Building Bazley's bound for ¹Σg⁺, ³Σu⁺ and ¹Σu⁺ in H₇⁵⁺ (line, R = 1.25 bohr)

Two electrons move in the continuum around fixed nuclei: H(1), H(2), H(3), H(4), H(5), H(6) and H(7) lie on a line in that order, with spacing R, where R = 1.25. In atomic units Ĥ = h₁ + h₂ + 1/r₁₂, with h = −∇²/2 − 1/r_H(1) − 1/r_H(2) − 1/r_H(3) − 1/r_H(4) − 1/r_H(5) − 1/r_H(6) − 1/r_H(7). Energies omit the nuclear repulsion, 6·1/1.25 + 5·1/2.5 + 4·1/3.75 + 3·1/5 + 2·1/6.25 + 1/7.5 = 8.92. The point group is D∞h, of whose rotations about the z axis only multiples of 45° are used to sort the states. In each of the sectors ¹Σg⁺ (totally symmetric), ³Σu⁺ (transforming like z) and ¹Σu⁺, the levels are E₀ ≤ E₁ ≤ …, with each multiplet counted once. Which configurations carry the lower bound on E₀?

Bounds are rounded outwards (lower ones down, upper ones up). Gaps and percentages come from the printed numbers.

The states of h below −1.38 are counted by the eigenvalues above 1 of its Birman–Schwinger kernel. Expanding that in 1995 Sturmians, with a bound on the rest, shows that eigenvalue number 17 is at most 0.975, so there are only 16: 4×σg + 4×σu + 2×πu + πg + δg. Gaussian orbitals |i⟩ approximate those, and 2×πu + 3×σg + πg + σu more, marked °, allow for correlation. Bounds on their residuals prove h ≥ Σ eᵢ|i⟩⟨i| − 1.38(1 − P), where P projects on all 26. These are the main ones used below, with their radius about the centre of charge, their mean inverse distance from each kind of centre (which shows where they sit) and their e:

orbital | √⟨r²⟩ | ⟨1/r_H(1)⟩ | ⟨1/r_H(2)⟩ | ⟨1/r_H(3)⟩ | ⟨1/r_H(4)⟩ | e
1σg | 1.50 | 0.30 | 0.50 | 0.85 | 1.06 | −3.449
1σu | 2.25 | 0.39 | 0.69 | 0.75 | 0.55 | −3.131
2σg | 2.68 | 0.49 | 0.70 | 0.51 | 0.65 | −2.773
2σu | 3.00 | 0.57 | 0.54 | 0.59 | 0.49 | −2.374
1πu | 2.2 | 0.27 | 0.38 | 0.52 | 0.59 | −2.104
3σg | 3.3 | 0.57 | 0.47 | 0.51 | 0.56 | −1.942
1πg | 2.9 | 0.31 | 0.41 | 0.44 | 0.41 | −1.819
4σg | 2.8 | 0.25 | 0.33 | 0.43 | 0.49 | −1.727
4σu | 3.5 | 0.36 | 0.34 | 0.42 | 0.38 | −1.452
6σg° | 2.8 | 0.27 | 0.40 | 0.50 | 0.95 | −0.973

Without repulsion a configuration has its bare energy, the sum of its e. A state with an electron outside P is only known to lie above −3.449 − 1.38 = −4.829, a ceiling on every bound from these orbitals. Bazley's projection restores part of the repulsion: by Cauchy–Schwarz, 1/r₁₂ is at least the operator that is (Q r₁₂ Q)⁻¹ on a set Q of configurations and 0 elsewhere, so that replacement lowers every level. A bound is set either by an eigenvalue of the matrix inside Q or by something left outside. Q starts from the lowest configuration. Each later step adds the lowest one outside if that holds the bound down, and otherwise the one that gains most at that step. The first few give a certificate: with their bare energies D on a diagonal and a rounded matrix M ≥ Q r₁₂ Q, completing squares in D + M⁻¹ − x leaves as many negative ones as there are eigenvalues below x. That is done with the exact M⁻¹ and shown rounded, without terms under 0.0005, and rounding M and x can leave it a little below the table's row for the same configurations. The conclusions use each table's last row, and not these short certificates.

¹Σg⁺ has 7·8/2 (σg⊗σg) + 5·6/2 (σu⊗σu) + 4·5/2 (πu⊗πu) + 2·3/2 (πg⊗πg) + 1·2/2 (δg⊗δg) = 57 configurations. From above, 256 correlated Gaussians give −6.3171, which leaves 0.5809 to recover from bare (1σg)².

added to Q | its bare energy | bound set by | E₀ ≥ | recovered
(1σg)² | −3.449 − 3.449 = −6.898 | Q's matrix | −6.371 | 90.7%
1σg 2σg | −3.449 − 2.773 = −6.222 | Q's matrix | −6.361 | 92.4%
(1σu)² | −3.131 − 3.131 = −6.262 | Q's matrix | −6.355 | 93.5%
1σg 4σg | −3.449 − 1.727 = −5.176 | Q's matrix | −6.350 | 94.3%
1σg 6σg° | −3.449 − 0.973 = −4.422 | Q's matrix | −6.347 | 94.9%
(1πu)² | −2.104 − 2.104 = −4.208 | Q's matrix | −6.344 | 95.4%
1σu 2σu | −3.131 − 2.374 = −5.505 | Q's matrix | −6.342 | 95.7%
all 57 |  | Q's matrix | −6.332 | 97.4%

For the first three, with x = −6.355:

rows of M | rows of M⁻¹, to four decimals | diagonal of D + M⁻¹ − x
1.896  −0.588  0.606 | 0.5882  0.0966  −0.0963 | 0.0452
−0.588  2.648  −0.935 | 0.0966  0.4448  0.1293 | 0.5778
0.606  −0.935  2.763 | −0.0963  0.1293  0.4268 | 0.5198

The quadratic form is about 0.578(v₂ + 0.167v₁ + 0.224v₃)² + 0.491(v₃ − 0.240v₁)² + 0.0007v₁². Outside Q nothing is below (2σg)² at −5.546, so E₀ ≥ −6.355.

³Σu⁺ has 7·5 (σg⊗σu) + 4·2 (πu⊗πg) = 43 configurations. From above, 256 correlated Gaussians give −6.2218, which leaves 0.3582 to recover from bare 1σg 1σu.

added to Q | its bare energy | bound set by | E₀ ≥ | recovered
1σg 1σu | −3.449 − 3.131 = −6.580 | Q's matrix | −6.251 | 91.8%
1σu 2σg | −3.131 − 2.773 = −5.904 | Q's matrix | −6.238 | 95.5%
1σg 2σu | −3.449 − 2.374 = −5.823 | Q's matrix | −6.234 | 96.6%
2σg 2σu | −2.773 − 2.374 = −5.147 | Q's matrix | −6.231 | 97.4%
2σu 3σg | −2.374 − 1.942 = −4.316 | Q's matrix | −6.231 | 97.4%
1σu 3σg | −3.131 − 1.942 = −5.073 | Q's matrix | −6.230 | 97.7%
1πu 1πg | −2.104 − 1.819 = −3.923 | Q's matrix | −6.230 | 97.7%
all 43 |  | Q's matrix | −6.226 | 98.8%

For the first three, with x = −6.236:

rows of M | rows of M⁻¹, to four decimals | diagonal of D + M⁻¹ − x
3.05  −0.91  0.50 | 0.3584  0.0781  −0.0440 | 0.0144
−0.91  3.86  −0.56 | 0.0781  0.2831  0.0388 | 0.6151
0.50  −0.56  3.08 | −0.0440  0.0388  0.3389 | 0.7519

The quadratic form is about 0.752(v₃ − 0.058v₁ + 0.052v₂)² + 0.613(v₂ + 0.131v₁)² + 0.0013v₁². Outside Q nothing is below 2σg 2σu at −5.147, so E₀ ≥ −6.236, against the table's −6.234.

¹Σu⁺ has 7·5 (σg⊗σu) + 4·2 (πu⊗πg) = 43 configurations. From above, 256 correlated Gaussians give −5.9691, which leaves 0.6109 to recover from bare 1σg 1σu.

added to Q | its bare energy | bound set by | E₀ ≥ | recovered
1σg 1σu | −3.449 − 3.131 = −6.580 | Q's matrix | −6.033 | 89.5%
1σg 2σu | −3.449 − 2.374 = −5.823 | Q's matrix | −6.016 | 92.3%
1πu 1πg | −2.104 − 1.819 = −3.923 | Q's matrix | −6.013 | 92.8%
1σu 2σg | −3.131 − 2.773 = −5.904 | Q's matrix | −6.009 | 93.5%
1σu 3σg | −3.131 − 1.942 = −5.073 | Q's matrix | −6.006 | 94.0%
1σu 4σg | −3.131 − 1.727 = −4.858 | Q's matrix | −6.004 | 94.3%
1σg 4σu | −3.449 − 1.452 = −4.901 | Q's matrix | −6.002 | 94.6%
all 43 |  | Q's matrix | −5.990 | 96.6%

For the first three, with x = −6.013:

rows of M | rows of M⁻¹, to four decimals | diagonal of D + M⁻¹ − x
1.829  −0.669  −0.203 | 0.6014  0.1357  0.0449 | 0.0344
−0.669  2.970  −0.016 | 0.1357  0.3673  0.0121 | 0.5573
−0.203  −0.016  2.766 | 0.0449  0.0121  0.3649 | 2.4549

The quadratic form is about 2.455(v₃ + 0.018v₁ + 0.005v₂)² + 0.557(v₂ + 0.243v₁)² + 0.0006v₁². Outside Q nothing is below 1σu 2σg at −5.904, so E₀ ≥ −6.013.

Taking out of the full Q every configuration with an orbital of one symmetry lowers the bounds by:

orbitals | ¹Σg⁺ | ³Σu⁺ | ¹Σu⁺
σg | 0.566 (to bare (1σg)²) | 0.354 (to bare 1σg 1σu) | 0.590 (to bare 1σg 1σu)
σu | 0.009 | 0.354 (to bare 1σg 1σu) | 0.590 (to bare 1σg 1σu)
πu | 0.006 | 0.002 | 0.008
πg | under 0.001 | 0.002 | 0.008
δg | under 0.001 | unused | unused

The full bounds took 31 s. In the vector that attains each (uncertified), the slack comes from the projected repulsion and from replacing h by e. Those two parts reach from the unrounded bound up to that vector's own true energy, and so need not add up to the gap to the Gaussians' upper bound. That gap is also given relative to the ionization energy (the ion's ground energy, from a separate trial function, less this level's upper bound: −3.448 + 6.317 = 2.869 for ¹Σg⁺, −3.448 + 6.221 = 2.773 for ³Σu⁺, −3.448 + 5.969 = 2.521 for ¹Σu⁺).

sector | leading weights | true − projected repulsion | ⟨h₁ + h₂⟩ − bare | gap
¹Σg⁺ | (1σg)² 0.850, (1σu)² 0.079, 1σg 2σg 0.065 | 0.4799 − 0.4643 = 0.0156 | 0.0026 | 0.0149 (0.52%)
³Σu⁺ | 1σg 1σu 0.969, 1σu 2σg 0.024, 1σg 2σu 0.0056 | 0.3340 − 0.3316 = 0.0024 | 0.0020 | 0.0042 (0.15%)
¹Σu⁺ | 1σg 1σu 0.886, 1σg 2σu 0.074, 1σu 2σg 0.035 | 0.5292 − 0.5027 = 0.0265 | 0.0022 | 0.0209 (0.83%)